Choosing moments to bound the energy of an open sawtooth chain of 4 triangles in the extended Hubbard model

The nine sites have one orbital each, and the 12 bonds are 1–2–3–4–5, 1–6, 2–6, 2–7, 3–7, 3–8, 4–8, 4–9 and 5–9. The Hamiltonian is H = −t Σ hᵢⱼ + U Σ nᵢ↑nᵢ↓ + V Σ (nᵢ − 1)(nⱼ − 1), where hᵢⱼ = Σσ (c†ᵢσ cⱼσ + h.c.) hops along a bond. Here t = 1, U = 8 and V = 1.5 on the bonds, so energies are in units of t.

E₀ is the lowest energy of this finite lattice model with nine electrons. Which of 10 families of constraints raise a lower bound on it most?

Bounds are rounded outwards (lower ones down, upper ones up), and in the table of candidates, shares between 1.5% and 2% are rounded down. Unless stated otherwise, gaps and percentages come from the printed numbers.

The one-electron levels are −2.9474, −2.1701, −1.1593, −0.3111, 1 (twice), 1.2859, 1.4812 and 1.8208, so nine free electrons leave an open shell, with one in the two orbitals at 1, at a total of −12.18. With the interaction, the best determinant found gives E₀ ≤ −2.479, and a Lanczos vector of spin 1/2 over 15,876 determinants gives E₀ ≤ −3.478. Their difference, 0.999, serves as the correlation energy.

A ground state chosen with total Sᶻ = ½ makes the matrix ⟨A†B⟩ positive semidefinite for A, B in any list of operators, and has ⟨A†(Σnᵢ − 9)⟩ = ⟨A†(Sᶻ − ½)⟩ = 0, so the least ⟨H⟩ under these conditions is a lower bound. The first list has 1, cᵢσ, nᵢ, nᵢ↑nᵢ↓, cᵢ↑cᵢ↓, the spins Sᵢ and their adjoints. Averaging over the eight permutations of the sites that preserve H leaves 169 unknown moments, and the bound is −11.965. No state has the optimal moments found. They make site 2 empty, single and double with probabilities p₀ = 0.000, p₁ = 1.000 and p₂ = 0.000, for which Cauchy–Schwarz limits √(⟨h₁₂⟩² + ⟨h₂₃⟩² + ⟨h₂₆⟩² + ⟨h₂₇⟩²) to √(8p₁)(√p₀ + √p₂) = 0.00, yet they have √(0.955² + 0.756² + 0.955² + 1.147²) = 1.93.

At site 2 the equations of motion are
  [c₂↑, H] = −c₁↑ − c₃↑ − c₆↑ − c₇↑ + 8n₂↓c₂↑ + φc₂↑,
  [n₂↓c₂↑, H] = 8n₂↓c₂↑ + φn₂↓c₂↑ − (n₂↓c₁↑ − S⁻₂c₁↓ + c†₁↓c₂↑c₂↓) − (n₂↓c₃↑ − S⁻₂c₃↓ + c†₃↓c₂↑c₂↓) − (n₂↓c₆↑ − S⁻₂c₆↓ + c†₆↓c₂↑c₂↓) − (n₂↓c₇↑ − S⁻₂c₇↓ + c†₇↓c₂↑c₂↓),
where φ = 1.5(n₁ − 1) + 1.5(n₃ − 1) + 1.5(n₆ − 1) + 1.5(n₇ − 1) is the potential of the other sites.
They suggest some of these 10 candidates, each taken together with adjoints, spin-rotated images and i ↔ j:
- Hubbard operators: nᵢ↓cᵢ↑ on the 9 sites
- singlet pairs: cᵢ↑cⱼ↓ − cᵢ↓cⱼ↑ on the 12 bonds
- triplet pairs: cᵢ↑cⱼ↑ on the 12 bonds
- spin-dressed electrons: Sᶻᵢcⱼ↑ + S⁻ᵢcⱼ↓ on the 12 bonds
- charge-dressed electrons: nᵢcⱼ↑ on the 12 bonds
- electron triples: cᵢ↑cᵢ↓cⱼ↑ on the 12 bonds
- spin-dressed Hubbard operators: Sᶻᵢ(nⱼ↓ − ½)cⱼ↑ + S⁻ᵢ(nⱼ↑ − ½)cⱼ↓ on the 12 bonds
- distant charge dressings: nᵢcₖ↑ on the 12 pairs i, k two bonds apart
- three-site operators: the spin-½ parts of c†cc, one factor per site, on the 16 connected triples
- two-site density matrices: ρ ⪰ 0 on the 12 bonds

Each round tries every candidate left. The table gives the share of the remaining gap that it closes, and the best is kept. A row ends when its family is kept, and too large means over 3500 moments. We stop after six rounds. Figures for sets whose bounds aren't printed use unrounded values.

candidate | round 1 | round 2 | round 3 | round 4 | round 5 | round 6
Hubbard operators | 73%
singlet pairs | 70% | 15% | 0% | 0% | 0% | 0%
triplet pairs | 1.6% | 0% | <0.1% | 0% | <0.1% | 0%
spin-dressed electrons | 0% | 55%
charge-dressed electrons | 65% | 33% | 48%
electron triples | 0% | 5% | 2% | 0.1% | 0% | 0.1%
spin-dressed Hubbard operators | <0.1% | 21% | 18% | 24%
distant charge dressings | 17% | 15% | 27% | 10% | 8% | 11%
three-site operators | 0% | 7% | 14% | too large | too large | too large
two-site density matrices | 53% | 11% | 1% | 0.1% | 24%

round | added | moments | largest block | seconds for the kept set | E₀ ≥ | gap/correlation energy
1 | Hubbard operators | 239 | 11 | 0.09 | −5.766 | 229%
2 | spin-dressed electrons | 587 | 17 | 0.4 | −4.513 | 104%
3 | charge-dressed electrons | 1082 | 26 | 1.2 | −4.012 | 53%
4 | spin-dressed Hubbard operators | 1778 | 35 | 3.4 | −3.884 | 41%
5 | two-site density matrices | 1778 | 35 | 3.4 | −3.786 | 31%
6 | distant charge dressings | 2490 | 42 | 7.6 | −3.753 | 28%

The spin-dressed electrons work together with the Hubbard operators: they raise the bound by under 0.001 in round 1, but by 1.253 in round 2. Once the Hubbard operators are in, the gain from singlet pairs falls from 5.907 to 0.335. Leaving one family out of the final set multiplies its gap by 3.1 (Hubbard operators), 3.3 (spin-dressed electrons), 1.75 (charge-dressed electrons), 1.75 (spin-dressed Hubbard operators), 1.36 (two-site density matrices) and 1.12 (distant charge dressings).

Here are some uncertified moments of the optima found, beside the symmetry-averaged trial state's. Spin correlations are left out where the energy needn't fix them yet.

moment | round 1 | round 2 | round 6 | trial state
⟨n₁⟩ | 1.008 | 1.007 | 0.999 | 1.004
⟨n₂⟩ | 0.981 | 0.987 | 0.997 | 0.996
⟨n₃⟩ | 0.985 | 0.977 | 0.999 | 1.003
⟨n₇⟩ | 1.012 | 1.010 | 1.005 | 0.994
⟨n₁↑n₁↓⟩ | 0.051 | 0.055 | 0.046 | 0.043
⟨n₂↑n₂↓⟩ | 0.089 | 0.091 | 0.073 | 0.070
⟨n₃↑n₃↓⟩ | 0.094 | 0.095 | 0.077 | 0.071
⟨n₇↑n₇↓⟩ | 0.054 | 0.066 | 0.051 | 0.047
⟨h₁₂⟩ | 0.753 | 0.630 | 0.528 | 0.546
⟨h₁₆⟩ | 0.797 | 0.692 | 0.686 | 0.551
⟨h₂₃⟩ | 0.723 | 0.671 | 0.514 | 0.321
⟨h₂₇⟩ | 0.768 | 0.712 | 0.668 | 0.670
⟨h₃₇⟩ | 0.774 | 0.741 | 0.625 | 0.671
⟨S₁·S₂⟩ | – | −0.228 | −0.188 | −0.209
⟨S₁·S₆⟩ | – | −0.318 | −0.340 | −0.221
⟨S₂·S₃⟩ | – | −0.164 | −0.155 | −0.014
⟨S₂·S₇⟩ | – | −0.245 | −0.313 | −0.310

The mean occupations per one-electron orbital, each rounded on its own, are:

level | round 1 | round 2 | round 6 | trial state
−2.9474 | 1.920 | 1.768 | 1.719 | 1.691
−2.1701 | 1.842 | 1.703 | 1.640 | 1.605
−1.1593 | 1.642 | 1.595 | 1.490 | 1.436
−0.3111 | 1.287 | 1.435 | 1.290 | 1.234
1.0000 | 0.609 | 0.661 | 0.656 | 0.728
1.2859 | 0.469 | 0.499 | 0.550 | 0.464
1.4812 | 0.386 | 0.424 | 0.524 | 0.508
1.8208 | 0.237 | 0.253 | 0.474 | 0.604

With the multipliers checked in interval arithmetic, the families kept give −3.753 ≤ E₀ ≤ −3.478. For other values of V, here is the bracket with the first list and Hubbard operators, and the share of it that one more family closes. Families that would need 1800 moments or more in the original model are left out.

V | 0 | 1 | 2 | 4 | 8
E₀ ≤ | −2.905 | −3.265 | −3.718 | −5.099 | −14.150
E₀ ≥ | −4.664 | −5.353 | −6.234 | −8.900 | −20.484
singlet pairs | 13% | 16% | 13% | 7% | 1%
triplet pairs | 0% | 0% | 0% | 0% | 0%
spin-dressed electrons | 71% | 61% | 48% | 22% | 4%
charge-dressed electrons | 16% | 28% | 37% | 50% | 46%
electron triples | 0% | 4% | 5% | 4% | 0%
spin-dressed Hubbard operators | 35% | 25% | 16% | 5% | 1%
distant charge dressings | 0.2% | 10% | 20% | 37% | 29%
two-site density matrices | 11% | 11% | 11% | 10% | 2%